Proving Temple's hypothesis for ¹Σ⁺, ³Σ⁺ and ³Π in BeLiHe⁷⁺ (line with spacings R and 2R, R = 0.8 bohr)

Two electrons move in the continuum around fixed nuclei: Be, He and Li lie on a line in that order, with spacings R and 2R, where R = 0.8. In atomic units Ĥ = h₁ + h₂ + 1/r₁₂, with h = −∇²/2 − 4/r_Be − 2/r_He − 3/r_Li. Energies omit the nuclear repulsion, 8/0.8 + 6/1.6 + 12/2.4 = 18.75. The point group is C∞v, of whose rotations about the z axis only multiples of 45° are used to sort the states. In each of the sectors ¹Σ⁺ (totally symmetric), ³Σ⁺ and ³Π (transforming like x), the levels are E₀ ≤ E₁ ≤ …, with each multiplet counted once. How much repulsion must a bound on E₁ keep for Temple's inequality to bound E₀?

Bounds are rounded outwards (lower ones and ρ down, upper ones up). Gaps and widths come from the printed numbers, and the gaps are rounded up.

For a normalized ψ of K symmetrized correlated Gaussians, λ = ⟨Ĥ⟩ is an upper bound and r = (Ĥ − λ)ψ is the residual. If λ < ρ ≤ E₁, then (Ĥ − E₀)(Ĥ − ρ) ≥ 0, which gives Temple's E₀ ≥ λ − ‖r‖²/(ρ − λ). Even with half its kinetic energy, h is certified to stay above −23. So with T the electrons' kinetic energy and any s > 0, Ĥ + c ≥ (T + s)/2 for c = 46 + s/2. Dividing the product by Ĥ + c discounts the residual's short wavelengths, and gives the weighted bound E₀ ≥ λ − μ(ρ + c)/(ρ − λ) for a certified μ ≥ 2⟨r|(T + s)⁻¹|r⟩. Both norms are rounded up far enough to cover the rounding of λ.

The states of h below −2.63 are counted by the eigenvalues above 1 of its Birman–Schwinger kernel. Expanding that in 1518 Sturmians, with a bound on the rest, shows that eigenvalue number 18 is at most 0.965, so there are only 17: 7×σ + 4×π + δ. Gaussian orbitals |i⟩ approximate those, and 3×σ + 2×π more, marked °, allow for correlation. Bounds on their residuals prove h ≥ Σ eᵢ|i⟩⟨i| − 2.63(1 − P), where P projects on all 24. These are the main ones used below, with their radius about the centre of charge, their mean inverse distance from each kind of centre (which shows where they sit) and their e:

orbital | √⟨r²⟩ | ⟨1/r_Be⟩ | ⟨1/r_He⟩ | ⟨1/r_Li⟩ | e
1σ | 1.00 | 3.87 | 1.42 | 0.43 | −11.904
2σ | 1.20 | 0.82 | 1.31 | 1.96 | −7.661
3σ | 1.14 | 1.11 | 1.74 | 1.66 | −7.111
1π | 1.24 | 1.13 | 1.07 | 0.48 | −5.162
4σ | 1.7 | 1.04 | 0.86 | 0.48 | −4.443
2π | 1.6 | 0.64 | 0.70 | 0.78 | −3.870
5σ | 1.4 | 0.91 | 0.93 | 0.97 | −3.791
6σ | 2.0 | 0.69 | 0.75 | 0.54 | −3.476
3π | 2.1 | 0.62 | 0.67 | 0.55 | −2.909
4π | 2.3 | 0.58 | 0.55 | 0.50 | −2.729
9σ° | 1.6 | 2.52 | 1.08 | 1.02 | −1.493
5π° | 1.5 | 1.61 | 1.05 | 0.49 | −1.471
6π° | 1.7 | 1.14 | 1.29 | 0.47 | −0.999

Without repulsion a configuration has its bare energy, the sum of its e. A state with an electron outside P is only known to lie above −11.904 − 2.63 = −14.534, a ceiling on every bound from these orbitals. Bazley's projection restores part of the repulsion: by Cauchy–Schwarz, 1/r₁₂ is at least the operator that is (Q r₁₂ Q)⁻¹ on a set Q of configurations and 0 elsewhere, so that replacement lowers every level. A bound is set either by an eigenvalue of the matrix inside Q or by something left outside. Q starts from the lowest two configurations. Each later step adds the lowest one outside if that holds the bound down, and otherwise the one that gains most at that step. The first few give a certificate: with their bare energies D on a diagonal and a rounded matrix M ≥ Q r₁₂ Q, completing squares in D + M⁻¹ − x leaves as many negative ones as there are eigenvalues below x. That is done with the exact M⁻¹ and shown rounded, without terms under 0.0005, and rounding M and x can leave it a little below the table's row for the same configurations. The conclusions use each table's last row, and not these short certificates. Each table also shows how far below λ the two bounds on E₀ fall with that ρ, rounded up.

¹Σ⁺ has 10·11/2 (σ⊗σ) + 6·7/2 (π⊗π) + 1·2/2 (δ⊗δ) = 77 configurations. With K = 256 (43 s), λ = −21.5326283, ‖r‖² = 0.982, s = 10, c = 51 and μ = 2.56×10⁻⁶.

added to Q | its bare energy | ρ set by | ρ | ρ − λ | Temple gap | weighted gap
nothing |  | 1σ 2σ | −19.565 | 1.9676283 | 0.500 | 0.0000409
(1σ)² | −11.904 − 11.904 = −23.808 | 1σ 2σ | −19.565 | 1.9676283 | 0.500 | 0.0000409
1σ 2σ | −11.904 − 7.661 = −19.565 | 1σ 3σ | −19.015 | 2.5176283 | 0.391 | 0.0000326
1σ 3σ | −11.904 − 7.111 = −19.015 | Q's matrix | −18.992 | 2.5406283 | 0.387 | 0.0000323
(2σ)² | −7.661 − 7.661 = −15.322 | Q's matrix | −18.988 | 2.5446283 | 0.386 | 0.0000323
1σ 6σ | −11.904 − 3.476 = −15.380 | Q's matrix | −18.987 | 2.5456283 | 0.386 | 0.0000322
2σ 4σ | −7.661 − 4.443 = −12.104 | Q's matrix | −18.986 | 2.5466283 | 0.386 | 0.0000322
all 77 |  | Q's matrix | −18.978 | 2.5546283 | 0.385 | 0.0000321

Dropping the repulsion already gives ρ > λ. For the first three, with x = −18.993:

rows of M | rows of M⁻¹, to four decimals | diagonal of D + M⁻¹ − x
0.566  −0.093  −0.093 | 1.8281  0.1753  0.1980 | −2.9869
−0.093  1.758  −0.698 | 0.1753  0.7170  0.3499 | 0.1450
−0.093  −0.698  1.477 | 0.1980  0.3499  0.8549 | 0.8329

The quadratic form is about −2.987(v₁ − 0.059v₂ − 0.066v₃)² + 0.846(v₃ + 0.427v₂)² + 0.0008v₂². Outside Q nothing is below 1σ 4σ at −16.347, so E₁ ≥ −18.993, against the table's −18.992.

³Σ⁺ has 10·9/2 (σ⊗σ) + 6·5/2 (π⊗π) = 60 configurations. With K = 256 (46 s), λ = −18.984106, ‖r‖² = 0.973, s = 10, c = 51 and μ = 9.72×10⁻⁶.

added to Q | its bare energy | ρ set by | ρ | ρ − λ | Temple gap | weighted gap
nothing |  | 1σ 3σ | −19.015 | −0.030894 | no bound | no bound
1σ 2σ | −11.904 − 7.661 = −19.565 | Q's matrix | −19.014 | −0.029894 | no bound | no bound
1σ 3σ | −11.904 − 7.111 = −19.015 | Q's matrix | −18.187 | 0.797106 | 1.23 | 0.000401
1σ 5σ | −11.904 − 3.791 = −15.695 | Q's matrix | −18.162 | 0.822106 | 1.19 | 0.000389
1σ 9σ° | −11.904 − 1.493 = −13.397 | Q's matrix | −18.152 | 0.832106 | 1.17 | 0.000384
1σ 4σ | −11.904 − 4.443 = −16.347 | Q's matrix | −18.147 | 0.837106 | 1.17 | 0.000382
3σ 4σ | −7.111 − 4.443 = −11.554 | Q's matrix | −18.141 | 0.843106 | 1.16 | 0.000379
all 60 |  | Q's matrix | −18.099 | 0.885106 | 1.10 | 0.000362

In this order it takes two configurations to lift ρ above λ. For the first three, with x = −18.163:

rows of M | rows of M⁻¹, to four decimals | diagonal of D + M⁻¹ − x
1.813  −0.626  0.039 | 0.6415  0.2626  0.0332 | −0.7605
−0.626  1.569  −0.313 | 0.2626  0.7688  0.1336 | −0.0832
0.039  −0.313  1.724 | 0.0332  0.1336  0.6036 | 3.0716

The quadratic form is about 3.072(v₃ + 0.011v₁ + 0.044v₂)² − 0.761(v₁ − 0.343v₂)² + 0.0006v₂². Outside Q nothing is below 1σ 4σ at −16.347, so E₁ ≥ −18.163, against the table's −18.162.

³Π has 10·6 (σ⊗π) + 6·1 (π⊗δ) = 66 configurations. With K = 256 (61 s), λ = −16.10240, ‖r‖² = 1.94, s = 10, c = 51 and μ = 5.13×10⁻⁵. This ψ also reaches ³Φ, which Bazley's bound puts above −14.534.

added to Q | its bare energy | ρ set by | ρ | ρ − λ | Temple gap | weighted gap
nothing |  | 1σ 2π | −15.774 | 0.32840 | 5.91 | 0.00551
1σ 1π | −11.904 − 5.162 = −17.066 | 1σ 2π | −15.774 | 0.32840 | 5.91 | 0.00551
1σ 2π | −11.904 − 3.870 = −15.774 | Q's matrix | −15.244 | 0.85840 | 2.27 | 0.00214
1σ 5π° | −11.904 − 1.471 = −13.375 | Q's matrix | −15.229 | 0.87340 | 2.23 | 0.00211
1σ 3π | −11.904 − 2.909 = −14.813 | Q's matrix | −15.217 | 0.88540 | 2.20 | 0.00208
1σ 4π | −11.904 − 2.729 = −14.633 | Q's matrix | −15.206 | 0.89640 | 2.17 | 0.00205
1σ 6π° | −11.904 − 0.999 = −12.903 | Q's matrix | −15.204 | 0.89840 | 2.16 | 0.00205
all 66 |  | Q's matrix | −15.193 | 0.90940 | 2.14 | 0.00202

Dropping the repulsion already gives ρ > λ. For the first three, with x = −15.23:

rows of M | rows of M⁻¹, to four decimals | diagonal of D + M⁻¹ − x
1.177  −0.264  −0.076 | 0.8836  0.1282  0.0818 | −0.9524
−0.264  1.997  −0.277 | 0.1282  0.5352  0.1259 | −0.0088
−0.076  −0.277  1.255 | 0.0818  0.1259  0.8295 | 2.6845

The quadratic form is about 2.685(v₃ + 0.030v₁ + 0.047v₂)² − 0.955(v₁ − 0.130v₂)² + 0.0014v₂². Outside Q nothing is below 1σ 3π at −14.813, so E₁ ≥ −15.23, against the table's −15.229.

Below, E₀ is enclosed by λ and the smallest gap. Separate Ritz calculations bound E₁ from above. The width of E₀'s enclosure is given relative to the ionization energy (the ion's ground energy, from a separate trial function, less this level's upper bound: −11.894 + 21.532 = 9.638 for ¹Σ⁺, −11.894 + 18.984 = 7.090 for ³Σ⁺, −11.894 + 16.102 = 4.208 for ³Π).

sector | leading configurations of E₀ → E₁ (uncertified) | E₀ | width | E₁ | E₁ − E₀
¹Σ⁺ | (1σ)² (97%) → 1σ 2σ (80%) | [−21.5326604, −21.5326283] | 0.00033% | [−18.978, −18.956] | [2.554, 2.577]
³Σ⁺ | 1σ 2σ (87%) → 1σ 3σ (87%) | [−18.984468, −18.984106] | 0.0051% | [−18.099, −18.050] | [0.885, 0.935]
³Π | 1σ 1π (96%) → 1σ 2π (94%) | [−16.10442, −16.10240] | 0.048% | [−15.193, −15.159] | [0.909, 0.946]

The second Ritz value of ψ's Gaussians, −18.946 in ¹Σ⁺, is above E₁ and would be a false ρ. The lowest triplet is ³Σ⁺, as the same methods give ³Π ≥ −16.10442 and at least −14.534 in every other sector.